A conformal image of the disc, of degree 11 and with twofold symmetry

The region is the image of |z| < 1 under f = z + z³/3 + 3z⁵/20 + z⁷/14 + z⁹/36 + z¹¹/44. Bound the lowest eigenvalue λ of the continuum −∇² with a hard wall.

Bounds are rounded outwards (lower ones down, upper ones up). Gaps and percentages come from the printed bounds.

Here f′ = 1 + z² + 3z⁴/4 + z⁶/2 + z⁸/4 + z¹⁰/4. As (1 − z²)f′ = 1 − z⁴/4 − z⁶/4 − z⁸/4 − z¹²/4 has a positive real part, f is close-to-convex and so one-to-one (Kaplan). Pulled back to the disc, with z = r exp(iθ), the problem is −∇²ψ = λ|f′|²ψ. The area is π(1 + 1/3 + 9/80 + 1/28 + 1/144 + 1/176) ≤ 1.49418π, so with j = 2.4048255…, Faber–Krahn gives λ ≥ j²/1.49418 ≥ 3.870. The trial state 1 − r² gives λ ≤ 1/(1/6 + 1/60 + 3/1120 + 1/2016 + 1/15840 + 1/27456) ≤ 5.359. The torsion function solves −∇²w₁ = |f′|² term by term:

source | term of w₁ | ∫source×w₁/π
1 | (1 − r²)/4 | 0.151929
r⁴ | (1 − r⁶)/36 | 0.027015
9r⁸/16 | 9(1 − r¹⁰)/1600 | 0.006283
r¹²/4 | (1 − r¹⁴)/784 | 0.001527
r¹⁶/16 | (1 − r¹⁸)/5184 | 0.000241
r²⁰/16 | (1 − r²²)/7744 | 0.000166
2r² × cos 2θ | (r² − r⁴)/6 × cos 2θ | 0.019482
3r⁶/2 × cos 2θ | (r² − r⁸)/40 × cos 2θ | 0.006092
3r¹⁰/4 × cos 2θ | 3(r² − r¹²)/560 × cos 2θ | 0.001674
r¹⁴/4 × cos 2θ | (r² − r¹⁶)/1008 × cos 2θ | 0.000353
r¹⁸/8 × cos 2θ | (r² − r²⁰)/3168 × cos 2θ | 0.000122
3r⁴/2 × cos 4θ | 3(r⁴ − r⁶)/40 × cos 4θ | 0.002772
r⁸ × cos 4θ | (r⁴ − r¹⁰)/84 × cos 4θ | 0.001016
3r¹²/8 × cos 4θ | (r⁴ − r¹⁴)/480 × cos 4θ | 0.000241
r¹⁶/4 × cos 4θ | (r⁴ − r¹⁸)/1232 × cos 4θ | 0.000111
r⁶ × cos 6θ | (r⁶ − r⁸)/28 × cos 6θ | 0.000469
r¹⁰/2 × cos 6θ | (r⁶ − r¹²)/216 × cos 6θ | 0.000148
3r¹⁴/8 × cos 6θ | 3(r⁶ − r¹⁶)/1760 × cos 6θ | 0.000077
r⁸/2 × cos 8θ | (r⁸ − r¹⁰)/72 × cos 8θ | 0.000065
r¹²/2 × cos 8θ | (r⁸ − r¹⁴)/264 × cos 8θ | 0.000045
r¹⁰/2 × cos 10θ | (r¹⁰ − r¹²)/88 × cos 10θ | 0.000022

The last column adds up to m₁ ≤ 0.21985. The disc with the same torsional rigidity πm₁ has a lower level (Kohler-Jobin), so λ ≥ j²/√(8m₁) ≥ 4.3607. Iterate −∇²wₙ₊₁ = |f′|²wₙ exactly, with mₙ = ∫|f′|²wₙ/π and m₀ = area/π. Then wₙ has the energy m₂ₙ₋₁/m₂ₙ, an upper bound, and the variance m₂ₙ₋₂/m₂ₙ − (m₂ₙ₋₁/m₂ₙ)². From below, Payne–Rayner's (∫ψ)² ≥ (4π/λ)∫ψ² gives λ²ⁿ⁺¹ ≥ 4/m₂ₙ, and Temple can use λ₂ ≥ 7.74, twice Faber–Krahn's bound (Krahn–Szegő).

n | m₂ₙ₋₁ | m₂ₙ | variance | Payne–Rayner | Temple | upper | Temple's gap/upper | time so far
1 | 0.219848 | 0.0426949 | 8.48 | 4.5417 | 1.875 | 5.150 | 64% | 7 ms
2 | 0.00857548 | 0.00173560 | 0.187 | 4.7045 | 4.874 | 4.941 | 1.4% | 40 ms
3 | 0.000352064 | 7.14694×10⁻⁵ | 0.0183 | 4.7673 | 4.9195 | 4.9261 | 0.13% | 0.1 s

The best mixtures of the first two, three and four iterates put λ in [4.890, 4.931], [4.92311, 4.92407] and [4.924018, 4.924022]. Against the last upper bound, Faber–Krahn is 21% too low, and Kohler-Jobin 11%.